Checking a proposed bound for the transverse-field Ising model on an open chain of four sites

Each site has a spin ½ with Pauli matrices X, Y, Z, and a string is a product of these. A bound on the lowest eigenvalue E₀ is claimed by adding the numbered lines. Is the proof sound, and is the claim true?
  (a) H = 3Z₁Z₂ − 3Z₂Z₃ + 3Z₃Z₄ − 4X₁ − X₂ − X₃ − 4X₄
    (1) −4X₁ + 3Z₁Z₂ ≥ −4, as when one string is ±1 the rest have mean 0
    (2) −X₂ ≥ −1
    (3) −X₃ − 3Z₂Z₃ ≥ −3, as when one string is ±1 the rest have mean 0
    (4) −4X₄ + 3Z₃Z₄ ≥ −5, as these anticommute
    Claim: E₀ ≥ −13
  (b) H = −Z₁Z₂ − Z₂Z₃ − Z₃Z₄ − 4X₁ − 4X₂ − 4X₃ − 4X₄
    (1) −4X₁ − 4X₂ − Z₁Z₂ ≥ −√33, as these anticommute
    (2) −4X₃ − Z₂Z₃ ≥ −√17, as these anticommute
    (3) −4X₄ − Z₃Z₄ ≥ −√17, as these anticommute
    Claim: E₀ ≥ −2√17 − √33
  (c) H = 3Z₁Z₂ + 3Z₂Z₃ + 3Z₃Z₄ − 4X₁ − 4X₂ − 4X₃ − 4X₄
    (1) −4X₁ − 4X₂ + 3Z₁Z₂ ≥ −√41, as these anticommute
    (2) −4X₃ + 3Z₂Z₃ ≥ −5, as these anticommute
    (3) −4X₄ + 3Z₃Z₄ ≥ −5, as these anticommute
    Claim: E₀ ≥ −10 − √41

Proved bounds are rounded outwards (lower ones down, upper ones up). Percentages come from the rounded numbers as printed.

(a) Line by line:
(1) (−4X₁ + 3Z₁Z₂)² = 25, so the minimum is −5, not −4. It is reached where no one string is ±1.
(2) (−X₂)² = 1, so the minimum is −1.
(3) (−X₃ − 3Z₂Z₃)² = 10, so the minimum is −√10, not −3. It is reached where no one string is ±1.
(4) (−4X₄ + 3Z₃Z₄)² = 25, so the minimum is −5.
The left sides add up to H. With lines (1) and (3) corrected, the argument proves only E₀ ≥ −5 − 1 − √10 − 5 = −11 − √10 ≥ −14.1623, against the claimed −13.

For an upper bound, start from the state with X₁ = X₂ = X₃ = X₄ = 1. With c = cos θ and s = sin θ, U = exp(iθG/2) has U†PU = cP + i·sPG if P anticommutes with G. Apply U in turn for
  G = Y₂Z₃, c₁ = 3/5, s₁ = 4/5
  G = Z₃Y₄, c₂ = 4/5, s₂ = −3/5
  G = Y₁Z₂, c₃ = 4/5, s₃ = −3/5
Only products of the fixed strings have nonzero means in the starting state, so ⟨Z₁Z₂⟩ = s₃ = −3/5, ⟨Z₂Z₃⟩ = s₁ = 4/5, ⟨Z₃Z₄⟩ = s₂ = −3/5, ⟨X₁⟩ = c₃ = 4/5, ⟨X₂⟩ = c₁c₃ = 12/25, ⟨X₃⟩ = c₁c₂ = 12/25, ⟨X₄⟩ = c₂ = 4/5. This gives ⟨H⟩ = 3·(−3/5) − 3·(4/5) + 3·(−3/5) − 4·(4/5) − 12/25 − 12/25 − 4·(4/5) = −13.36. That is below the claimed bound, so the claim is false.

Hence −14.1623 ≤ E₀ ≤ −13.36, a gap of 6.0% of the trial energy's depth below the spectrum's mean (at 0). Numerically (uncertified) E₀ ≈ −13.4454, so the lower bound has 89% of the slack.

(b) Line by line:
(1) X₁ and X₂ commute, and leave the cross term 2(−4X₁)(−4X₂) = 32X₁X₂. The square is 33 + 32X₁X₂, so the minimum is −√65, not −√33.
(2) (−4X₃ − Z₂Z₃)² = 17, so the minimum is −√17.
(3) (−4X₄ − Z₃Z₄)² = 17, so the minimum is −√17.
The left sides add up to H. With line (1) corrected, the argument proves only E₀ ≥ −√65 − √17 − √17 = −2√17 − √65 ≥ −16.3085, against the claimed −2√17 − √33 ≈ −13.9908.

For an upper bound, take these blocks side by side (unnormalized, with Z = 1 on ↑):
  7|↑↑⟩ + 6|↑↓⟩ + 6|↓↑⟩ + 7|↓↓⟩ on sites 1 and 2, with ⟨X₁⟩ = ⟨X₂⟩ = 84/85, ⟨Z₂⟩ = 0, ⟨Z₁Z₂⟩ = 13/85
  7|↑↑⟩ + 6|↑↓⟩ + 6|↓↑⟩ + 7|↓↓⟩ on sites 3 and 4, with ⟨X₃⟩ = ⟨X₄⟩ = 84/85, ⟨Z₃⟩ = 0, ⟨Z₃Z₄⟩ = 13/85
A term's mean is the product of its parts' means in the blocks. This gives ⟨H⟩ = −13/85 − 13/85 − 4·(84/85) − 4·(84/85) − 4·(84/85) − 4·(84/85) = −274/17 ≤ −16.1176. That is below the claimed bound, so the claim is false.

Hence −16.3085 ≤ E₀ ≤ −16.1176, a gap of 1.2% of the trial energy's depth below the spectrum's mean (at 0). Numerically E₀ ≈ −16.1877, so the lower bound has 63% of the slack.

(c) Line by line:
(1) X₁ and X₂ commute, and leave the cross term 2(−4X₁)(−4X₂) = 32X₁X₂. The square is 41 + 32X₁X₂, so the minimum is −√73, not −√41.
(2) (−4X₃ + 3Z₂Z₃)² = 25, so the minimum is −5.
(3) (−4X₄ + 3Z₃Z₄)² = 25, so the minimum is −5.
The left sides add up to H. With line (1) corrected, the argument proves only E₀ ≥ −√73 − 5 − 5 = −10 − √73 ≥ −18.5441, against the claimed −10 − √41 ≈ −16.4031.

For an upper bound, start from the state with X₁ = X₂ = X₃ = X₄ = 1. Apply U in turn for
  G = Y₂Z₃, c₁ = 12/13, s₁ = −5/13
  G = Z₃Y₄, c₂ = 12/13, s₂ = −5/13
  G = Y₁Z₂, c₃ = 12/13, s₃ = −5/13
Then ⟨Z₁Z₂⟩ = s₃ = −5/13, ⟨Z₂Z₃⟩ = s₁ = −5/13, ⟨Z₃Z₄⟩ = s₂ = −5/13, ⟨X₁⟩ = c₃ = 12/13, ⟨X₂⟩ = c₁c₃ = 144/169, ⟨X₃⟩ = c₁c₂ = 144/169, ⟨X₄⟩ = c₂ = 12/13. This gives ⟨H⟩ = 3·(−5/13) + 3·(−5/13) + 3·(−5/13) − 4·(12/13) − 4·(144/169) − 4·(144/169) − 4·(12/13) = −2985/169 ≤ −17.6627. That is below the claimed bound, so the claim is false.

Hence −18.5441 ≤ E₀ ≤ −17.6627, a gap of 5.0% of the trial energy's depth below the spectrum's mean (at 0). Numerically E₀ ≈ −17.7030, so the lower bound has 95% of the slack.